Slowest relaxation of exchange of quanta between equally spaced levels

N particles react by
A + C ⇌ 2B, k = 1 forward, 1 back
A + D ⇌ B + C, k = 1 forward, 3 back
A + E ⇌ B + D, k = 3 forward, 2 back
A + E ⇌ 2C, k = 1 forward, 2 back
B + D ⇌ 2C, k = 1 forward, 3 back
B + E ⇌ C + D, k = 3 forward, 2 back
C + E ⇌ 2D, k = 9 forward, 2 back
at rates k·nn′/N, or k·n(n − 1)/N for like reactants. Bound the master equation's least nonzero decay rate Δ, over all compositions, as N → ∞.

All bounds are rounded outwards (lower ones down, upper ones up). The percentage width comes from the printed bounds.

Write dp/dt = −Hp/N. Detailed balance holds at A:B:C:D:E = 1:1:1:3:2, so H is similar to a sum of positive terms hᵢⱼ, one for each pair of particles. It conserves n(B) + 2n(C) + 3n(D) + 4n(E). Two particles: H = [[1,−2], [−1,2]] on AC,BB; H = [[1,−3], [−1,3]] on AD,BC; H = [[4,−2,−4], [−3,3,−6], [−1,−1,10]] on AE,BD,CC; H = [[3,−2], [−3,2]] on BE,CD; H = [[9,−4], [−9,4]] on CE,DD; and H = 0 on any other pair. So a pair term has norm 13.

Upper bounds. The fractions obey a′ = −ac − ad − 4ae + b² + 3bc + 2bd + 2c², b′ = 2ac + ad + 3ae − 2b² − 3bc − 3bd − 3be + 3c² + 2cd, c′ = −ac + ad + 2ae + b² − 3bc + 2bd + 3be − 10c² − 2cd − 9ce + 2d², d′ = −ad + 3ae + 3bc − 3bd + 3be + 3c² − 2cd + 18ce − 4d², e′ = −4ae + 2bd − 3be + 2c² + 2cd − 9ce + 2d². Near an equilibrium, linear observables are eigenfunctions up to an error of order 1/√N, so each nonzero eigenvalue x of the linearized dynamics is at least Δ. Among the species present, its matrix is minus the Jacobian. For absent species it is instead minus the rate matrix of one such particle in that background, which counts as lost when a reaction leaves two of them. A search for equilibria with low x gave these examples. By composition A:B:C:D:E,
1:0:0:0:0 has [[0,0,0,0,0], [0,0,0,0,0], [0,0,1,0,0], [0,0,0,1,0], [0,0,0,0,4]], x²(x − 1)²(x − 4) = 0, so Δ ≤ 1.
0:0:0:0:1 has [[4,0,0,0,0], [0,3,0,0,0], [0,0,9,0,0], [0,0,0,0,0], [0,0,0,0,0]], x²(x − 3)(x − 4)(x − 9) = 0, so Δ ≤ 3.
648:108:18:9:1 has [[31,−288,252,432,2592], [−48,516,−1098,−360,−1620], [7,−183,1359,−864,−1458], [6,−30,−432,1080,−2592], [4,−15,−81,−288,3078]]/784, x²(4917248x³ − 38033408x² + 84050664x − 50697819) = 0, so Δ ≤ 0.9897.
1:1:1:3:2 has [[12,−11,−6,−1,4], [−11,22,−11,0,0], [−6,−11,48,−13,4], [−3,0,−39,30,−24], [8,0,8,−16,16]]/8, x²(2x − 7)(2x² − 25x + 66) = 0, so Δ ≤ 7/2.
1:2:4:24:32 has [[156,−64,−21,−3,4], [−128,188,−68,−3,3], [−84,−136,423,−93,28], [−72,−36,−558,207,−81], [128,48,224,−108,46]]/63, x²(1323x³ − 21420x² + 97105x − 128478) = 0, so Δ ≤ 2.431.

Lower bounds. H² sums products of pair terms that coincide (≥ 0), share one particle (T) or are disjoint (R ≥ 0). If T + tR ≥ κH for n particles and some fixed t, averaging over the n-subsets of N particles gives T + tR(n − 3)/(N − 3) ≥ κH(N − 2)/(n − 2). For large N the left side is at most H², so Δ ≥ κ/(n − 2). For n = 3, κ is the least generalized eigenvalue away from the zero mode. On the classes of connected states on which H acts:
AAC,ABB: H = [[2,−2], [−2,2]], T = [[2,−2], [−2,2]], κ = 1
AAD,ABC,BBB: H = [[2,−3,0], [−2,4,−6], [0,−1,6]], T = [[2,−6,18], [−4,13,−42], [2,−7,24]], κ² − 5κ + 1 = 0, κ = (5 − √21)/2
AAE,ABD,ACC,BBC: H = [[8,−2,−4,0], [−6,4,−6,−6], [−2,−1,12,−2], [0,−1,−2,8]], T = [[32,−10,−24,20], [−30,15,6,−36], [−12,1,46,−28], [10,−6,−28,44]], 14κ³ − 172κ² + 610κ − 651 = 0, κ = 2.085
ABE,ACD,BBD,BCC: H = [[7,−2,−4,−4], [−3,4,−2,−6], [−3,−1,8,−6], [−1,−1,−2,16]], T = [[30,−4,−28,−12], [−6,13,6,−72], [−21,3,42,−60], [−3,−12,−20,144]], 45κ³ − 736κ² + 3396κ − 4098 = 0, κ = 1.894
ACE,ADD,BBE,BCD,CCC: H = [[14,−4,−2,−2,−12], [−9,6,0,−3,0], [−1,0,8,−2,0], [−3,−2,−6,8,−18], [−1,0,0,−1,30]], T = [[106,−24,−26,−6,−360], [−54,18,36,−12,162], [−13,8,42,−20,48], [−9,−8,−60,63,−450], [−30,6,8,−25,600]], 49κ⁴ − 1683κ³ + 16458κ² − 53349κ + 26251 = 0, κ = 0.5946
ADE,BCE,BDD,CCD: H = [[5,−3,−4,−4], [−1,15,−4,−4], [−3,−9,10,−6], [−1,−3,−2,14]], T = [[14,0,−20,4], [0,132,−36,−68], [−15,−81,66,−30], [1,−51,−10,94]], 24κ³ − 443κ² + 2389κ − 3462 = 0, κ = 2.326
AEE,BDE,CCE,CDD: H = [[8,−2,−4,0], [−6,6,−6,−4], [−2,−1,28,−4], [0,−3,−18,8]], T = [[32,−14,−88,24], [−42,30,−42,−12], [−44,−7,526,−88], [54,−9,−396,76]], 4κ³ − 99κ² + 432κ − 85 = 0, κ = 0.2064
BEE,CDE,DDD: H = [[6,−2,0], [−6,11,−12], [0,−9,12]], T = [[18,−24,24], [−72,114,−120], [54,−90,96]], κ² − 11κ + 6 = 0, κ = (11 − √97)/2
CEE,DDE: H = [[18,−4], [−18,4]], T = [[162,−36], [−162,36]], κ = 9
So Δ ≥ 0.206.
For n = 4, t = 1, κ is the least generalized eigenvalue away from the zero mode. On the worst classes of connected states on which H acts:
AAAD,AABC,ABBB: H = [[3,−3,0], [−3,5,−6], [0,−2,6]], T + R = [[6,−12,18], [−12,28,−48], [6,−16,30]], κ² − 7κ + 4 = 0, κ = (7 − √33)/2
AACE,AADD,ABBE,ABCD,ACCC,BBBD,BBCC: H = [[19,−4,−2,−2,−12,0,0], [−9,8,0,−3,0,0,0], [−2,0,12,−2,0,−6,−4], [−6,−4,−6,10,−18,−6,−12], [−2,0,0,−1,33,0,−2], [0,0,−3,−1,0,15,−6], [0,0,−1,−1,−3,−3,24]], T + R = [[262,−48,−44,−20,−456,24,56], [−108,44,36,−24,162,18,36], [−44,16,120,−20,72,−108,−40], [−60,−32,−60,122,−468,−60,−264], [−76,12,12,−26,798,12,−96], [12,4,−54,−10,36,186,−144], [14,4,−10,−22,−144,−72,452]], κ = 1.884
AEEE,BDEE,CCEE,CDDE,DDDD: H = [[12,−2,−4,0,0], [−9,9,−6,−4,0], [−3,−1,46,−4,0], [0,−6,−36,17,−24], [0,0,0,−9,24]], T + R = [[96,−28,−176,24,0], [−126,78,−84,−60,96], [−132,−14,1700,−196,96], [162,−90,−1764,484,−672], [0,54,324,−252,480]], 3κ⁴ − 210κ³ + 4297κ² − 27010κ + 27232 = 0, κ = 1.237
So Δ ≥ 0.313.

Lower bounds on Δ as n grows. Knabe's version uses only the n-particle gap ε and the pair term's norm, and the other columns are κ/(n − 2):
n | largest matrix | gap ε of H ≥ | Knabe (ε − 13)/(n − 2) | t = 0 | t = 1 | t = 100 | seconds
3 | 5 | 4 | none | 0.206 | 0.206 | 0.206 | 0.09
4 | 8 | 4.354 | none | 0.313 | 0.313 | 0.313 | 0.1
5 | 12 | 4.837 | none | 0.381 | 0.381 | 0.381 | 0.1
7 | 24 | 6 | none | 0.469 | 0.469 | 0.469 | 0.2
10 | 55 | 8 | none | 0.547 | 0.547 | 0.547 | 0.6
15 | 150 | 11.67 | none | 0.621 | 0.621 | 0.621 | 2

So 0.621 ≤ Δ ≤ 0.9897, a width of 37% of the upper bound. A worst state (uncertified) at n = 15, t = 100 has mean composition 90:5:<1:5:≈0%, against 83:14:2:1:<1% for the best equilibrium above.